Sobolev's inequality for an ellipsoidal well

A particle in three dimensions has H = −∇² − λv (ħ²/2m = 1), with v = 1/(s² + 1)³ and s² = 2x² + 2xy + 3y² + 9z². Enclose the coupling λ* above which it binds.

Bounds are rounded outwards (lower ones down, upper ones up). Their gap and ratio come from the rounded numbers as printed.

Sobolev's inequality ∫|∇ψ|² ≥ 3(π/2)^(4/3)‖ψ‖₆² and Hölder's exclude binding while λ(∫v^(3/2))^(2/3) ≤ 3(π/2)^(4/3). The form s² has the matrix [[2, 1, 0], [1, 3, 0], [0, 0, 9]], with determinant 45 and trace 14. As ∫s²v^(3/2) ds = 8/105, ∫v^(3/2) = 4π·(8/105)/√45 = 32√5·π/1575, and λ* ≥ 3(496125π²/16384)^(1/3) > 20.05.

For a trial function f(s), cut off far out, |∇s|² averages to a third of the trace. Here f = 1/√(s² + 1) has ∫s²f′² ds = 3π/16 and ∫s²vf² ds = π/32, so λ* ≤ (14/3)·(3π/16)/(π/32) = 28.

So 20.05 ≤ λ* ≤ 28.00, a gap of 28% of the upper bound. The bounds' ratio is 1.40, of which a factor 1.31 is the arithmetic over the geometric mean of the matrix's eigenvalues.